Closed-walk bounds for the Kitaev model on a modulated hyperoctagon lattice, K = (2, 3, 1)

Spins 1/2, with their three Pauli matrices Γ, sit on an infinite hyperoctagon lattice with a periodic pattern of couplings. Its 3D cell has four sites (A1, A2, B1, B2), and B2(0,−1,0) is B2 shifted by (0,−1,0) cells. Each cell's six bonds form three symmetry classes:
class 1, K₁ = 2: A1–A2 (making dimers)
class 2, K₂ = 3: B1–B2 (making dimers)
class 3, K₃ = 1: A1–B1, A1–B2(0,−1,0), A2–B1(1,0,0), A2–B2(1,0,1) (making chains)
A site uses a different Γ for each of its bonds in H = Σ K ΓᵢΓⱼ. Bound the ground-state energy per site, e, without assuming a flux sector.

Bounds are rounded outwards (lower ones down, upper ones up). Gaps come from the printed bounds.

Kitaev's mapping turns H into free Majorana fermions with conserved bond signs uᵢⱼ = −uⱼᵢ = ±1. For the best signs, e = −⟨|ε|⟩/2, averaged over the eigenvalues ε of Mᵢⱼ = iKuᵢⱼ. Row sums show |ε| ≤ 5. The moments μₙ = ⟨εⁿ⟩ count closed walks, and odd loops cancel against their reverses. Let w₁, w₂, w₃, w₄, w₅, w₆ be the mean product of iu around these loops, from −1 (π flux) to 1:
w₁: A1–A2–B1(1,0,0)–B2(1,0,0)–A1(1,1,0)–B1(1,1,0)–A2(0,1,0)–A1(0,1,0)–B2–B1, four decagons a cell
w₂: A1–B1–A2(−1,0,0)–B2(0,0,1)–B1(0,0,1)–A1(0,0,1)–B2(0,−1,1)–A2(−1,−1,0)–B1(0,−1,0)–B2(0,−1,0), one decagon a cell
w₃: A1–A2–B2(1,0,1)–A1(1,1,1)–B1(1,1,1)–A2(0,1,1)–A1(0,1,1)–B2(0,0,1)–A2(−1,0,0)–B1, one decagon a cell
w₄: A1–A2–B1(1,0,0)–B2(1,0,0)–A1(1,1,0)–B1(1,1,0)–B2(1,1,0)–A2(0,1,−1)–A1(0,1,−1)–B2(0,0,−1)–B1(0,0,−1)–A2(−1,0,−1)–B2–B1, one 14-site loop a cell
w₅: A1–A2–B2(1,0,1)–A1(1,1,1)–A2(1,1,1)–B1(2,1,1)–B2(2,1,1)–A2(1,1,0)–A1(1,1,0)–B1(1,1,0)–A2(0,1,0)–A1(0,1,0)–B2–B1, one 14-site loop a cell
w₆: A1–A2–B1(1,0,0)–B2(1,0,0)–A1(1,1,0)–B1(1,1,0)–A2(0,1,0)–B2(1,1,1)–B1(1,1,1)–A2(0,1,1)–A1(0,1,1)–B2(0,0,1)–A2(−1,0,0)–B1, four 14-site loops a cell
With ΣK² = 6 at A1 and 11 at B1,
  μ₂ = 17/2
  μ₄ = 213/2
  μ₆ = 3053/2
  μ₈ = 46309/2
  μ₁₀ = 725937/2 + 720w₁ + 45w₂ + 20w₃
  μ₁₂ = 11652009/2 + 45792w₁ + 3456w₂ + 1536w₃
  μ₁₄ = 190545953/2 + 1797264w₁ + 156618w₂ + 70168w₃ + 2268w₄ + 1008w₅ + 1008w₆

Cauchy–Schwarz gives e ≥ −√μ₂/2 ≥ −1.4578. An even polynomial that touches t = |ε| from above at 2 and 4 uses more:
  2816 + 1200t² − 48t⁴ + t⁶ − 3456t = (t − 2)²(t − 4)²(44 + 12t + t²) ≥ 0.
Averaging gives 3456⟨|ε|⟩ ≤ 18861/2 for any flux. So e ≥ −6287/4608 > −1.3644.

For a trial sector, take u = 1 along each bond as listed, but −1 on A2–B1(1,0,0), repeated in every cell. Then w₁ = 1, w₂ = 1, w₃ = 1, w₄ = 1, w₅ = 1 and w₆ = 1, and this sector has μ₄ = 213/2 and μ₆ = 3053/2. Hölder's inequality gives e ≤ −√(μ₂³/μ₄)/2 ≤ −1.2006, and polynomials under |ε| of degree 8, 12, 16, 20 and 32 give −1.3070, −1.3386, −1.3445, −1.3481 and −1.3508. An uncertified band sum is −1.3515.

Any even polynomial above |ε| on [0, 5] bounds e from below once every loop is given its worst flux. A linear program picks one of each degree, and Sturm's theorem checks it. The last two columns describe the uncertified optimum, and like the gap they use the loop relations.
degree | loop types | e ≥ | with loop relations | relative gap to −1.3508 | touches at t | w₁, w₂, w₃, w₄
2 | 0 | −1.4578 | −1.4578 | 7.9% | 2.9 | –
4 | 0 | −1.4051 | −1.4051 | 4.0% | 2.5, 5.0 | –
6 | 0 | −1.3628 | −1.3628 | 0.89% | 1.8, 3.9 | –
8 | 0 | −1.3587 | −1.3587 | 0.58% | 1.7, 3.8, 5.0 | –
10 | 3 | −1.3554 | −1.3554 | 0.34% | 1.6, 3.3, 4.1 | 1, 1, 1
12 | 3 | −1.3546 | −1.3546 | 0.28% | 1.5, 3.1, 4.0, 5.0 | 1, 1, 1
14 | 6 | −1.3531 | −1.3531 | 0.17% | 1.3, 2.3, 3.7, 4.3 | 1, 1, 1, 1
16 | 19 | −1.3528 | −1.3527 | 0.14% | 1.2, 2.1, 3.6, 4.2, 5.0 | 1, 1, 1, 1
18 | 50 | −1.3524 | −1.3521 | 0.096% | 1.1, 1.9, 3.4, 3.9, 4.4 | 1, 1, 1, 1
20 | 98 | −1.3523 | −1.3520 | 0.089% | 1.1, 1.9, 3.3, 3.8, 4.3, 5.0 | 1, 1, 1, 1
Two loops of type 1 merge into one of type 3, whose sign is their product. That relation requires 2w₁ − w₃ ≤ 1. Without the relations, the optimum at degree 18 has w₁ = 1 and w₃ = −1, which makes the left side 3.

The best lower bound is the table's entry for degree 20 with loop relations, from a separate polynomial that isn't printed. So −1.3520 ≤ e ≤ −1.3508. The 0.0012 between the bounds is too wide for this energy argument to fix the sign of w₁, w₂ or w₃. Only w₁, w₂ and w₃ were tested in this way.